Width of the first band of the optical superlattice 1.5 cos 2x + 3 cos 4x + 3 cos 6x

An atom on the infinite line has H = −d²/dx² + V with V = 1.5 cos 2x + 3 cos 4x + 3 cos 6x, of period π, in recoil units. Bound the width of band 1, counting the lowest as 1.

Bounds are rounded outwards (lower ones down, upper ones up). Percentages, and bounds on the width for this V, come from the printed numbers.

V is even, so by Floquet theory gap n lies between the levels aₙ and bₙ that grow out of cos nx and sin nx. Band 1 runs from a₀ to min(a₁, b₁), and bounding all three as below shows that these are a₀ and b₁. Subdividing the period proves V ≥ v = −4.4, against −7.5 from the amplitudes alone.

a₀ is the lowest level among 1, cos 2x, cos 4x, …, where
V × 1 = 1.5 cos 2x + 3 cos 4x + 3 cos 6x
V cos 2x = 0.75 + 1.5 cos 2x + 2.25 cos 4x + 1.5 cos 6x + 1.5 cos 8x
V cos 4x = 1.5 + 2.25 cos 2x + 0.75 cos 6x + 1.5 cos 8x + 1.5 cos 10x
V cos 6x = 1.5 + 1.5 cos 2x + 0.75 cos 4x + 0.75 cos 8x + 1.5 cos 10x + 1.5 cos 12x
Twice the mean of f(H − E)g, for f and g up to cos 6x, is the matrix

  [−2E, 1.5, 3, 3]
  [1.5, 5.5 − E, 2.25, 1.5]
  [3, 2.25, 16 − E, 0.75]
  [3, 1.5, 0.75, 36 − E]

At E = −0.4713 its pivots in Gaussian elimination (exact in sign) are 0.943, 3.58, 5.15 and −0.0266. As one is negative, min–max gives a₀ < −0.4713. On the omitted waves H − E ≥ q² + v − E, where q ≥ 8 is the wave number. So the Schur complement is at least the matrix minus Σ uuᵀ/(q² + v − E), with u each wave's column of couplings. For the lower bound take E = −0.4745:

omitted | u | denominator
cos 8x | (0, 1.5, 1.5, 0.75) | 64 − 4.4 + 0.4745 = 60.0745
cos 10x | (0, 0, 1.5, 1.5) | 100 − 4.4 + 0.4745 = 96.0745
cos 12x | (0, 0, 0, 1.5) | 144 − 4.4 + 0.4745 = 140.0745

The entries that change are
(2, 2): 5.9745 − 2.25/60.0745 ≈ 5.937047
(2, 3): 2.25 − 2.25/60.0745 ≈ 2.212547
(2, 4): 1.5 − 1.125/60.0745 ≈ 1.481273
(3, 3): 16.4745 − 2.25/60.0745 − 2.25/96.0745 ≈ 16.413627
(3, 4): 0.75 − 1.125/60.0745 − 2.25/96.0745 ≈ 0.707854
(4, 4): 36.4745 − 0.5625/60.0745 − 2.25/96.0745 − 2.25/140.0745 ≈ 36.425654

The pivots become 0.949, 3.57, 5.14 and 0.0218. As none is negative, a₀ ≥ −0.4745.

b₁ is the lowest level among sin x, sin 3x, sin 5x, …, where
V sin x = −0.75 sin x − 0.75 sin 3x + 1.5 sin 7x
V sin 3x = −0.75 sin x − 1.5 sin 3x + 0.75 sin 5x + 1.5 sin 7x + 1.5 sin 9x
V sin 5x = 0.75 sin 3x + 0.75 sin 7x + 1.5 sin 9x + 1.5 sin 11x
V sin 7x = 1.5 sin x + 1.5 sin 3x + 0.75 sin 5x + 0.75 sin 9x + 1.5 sin 11x + 1.5 sin 13x
Up to sin 7x the matrix is

  [0.25 − E, −0.75, 0, 1.5]
  [−0.75, 7.5 − E, 0.75, 1.5]
  [0, 0.75, 25 − E, 0.75]
  [1.5, 1.5, 0.75, 49 − E]

At E = 0.1175 its pivots are 0.133, 3.14, 24.7 and −0.0226. As one is negative, b₁ < 0.1175. For the lower bound take E = 0.1172:

omitted | u | denominator
sin 9x | (0, 1.5, 1.5, 0.75) | 81 − 4.4 − 0.1172 = 76.4828
sin 11x | (0, 0, 1.5, 1.5) | 121 − 4.4 − 0.1172 = 116.4828
sin 13x | (0, 0, 0, 1.5) | 169 − 4.4 − 0.1172 = 164.4828

The entries that change are
(2, 2): 7.3828 − 2.25/76.4828 ≈ 7.35338162
(2, 3): 0.75 − 2.25/76.4828 ≈ 0.72058162
(2, 4): 1.5 − 1.125/76.4828 ≈ 1.48529081
(3, 3): 24.8828 − 2.25/76.4828 − 2.25/116.4828 ≈ 24.83406546
(3, 4): 0.75 − 1.125/76.4828 − 2.25/116.4828 ≈ 0.71597465
(4, 4): 48.8828 − 0.5625/76.4828 − 2.25/116.4828 − 2.25/164.4828 ≈ 48.84245001

The pivots become 0.133, 3.12, 24.7 and 7.72×10⁻⁵. As none is negative, b₁ ≥ 0.1172.

So 0.5885 ≤ b₁ − a₀ ≤ 0.592. With other numbers of waves in each sector:

waves | a₀ | b₁ | uncertainty/width | time
1 | [−1.6, 0.1] | [0.07, 0.26] | 320% | 2 ms
2 | [−0.57, −0.19] | [0.111, 0.174] | 75% | 2 ms
3 | [−0.49, −0.38] | [0.111, 0.173] | 29% | 2 ms
4 | [−0.4745, −0.4713] | [0.11720, 0.11748] | 0.59% | 2 ms
5 | [−0.47425, −0.47364] | [0.117210, 0.117254] | 0.11% | 2 ms
6 | [−0.474220, −0.474189] | [0.117211, 0.117229] | 0.0083% | 2 ms
7 | [−0.47421902, −0.47421810] | [0.11721170, 0.11721173] | 0.00016% | 2 ms

The width therefore lies in [0.59142980, 0.59143075], about 59% of the free value 1 − 0.

A band's Wannier function is centred on x = 0 if its two edges have the same parity, and on π/2 otherwise (Kohn, Zak). Certified with up to 24 waves, and rounded outwards:

band | bottom | top | centre
1 | a₀ ≥ −0.48 | b₁ ≤ 0.12 | π/2
2 | a₁ ≥ 0.86 | b₂ ≤ 2.35 | π/2
3 | a₂ ≥ 5.00 | b₃ ≤ 7.48 | π/2

Changing one amplitude:

amplitude of cos 6x | width of band 1
−3 | [0.444, 0.445]
0 | [0.523, 0.524]
1.5 | [0.559, 0.560]
3 | [0.591, 0.592]
6 | [0.642, 0.643]
9 | [0.673, 0.674]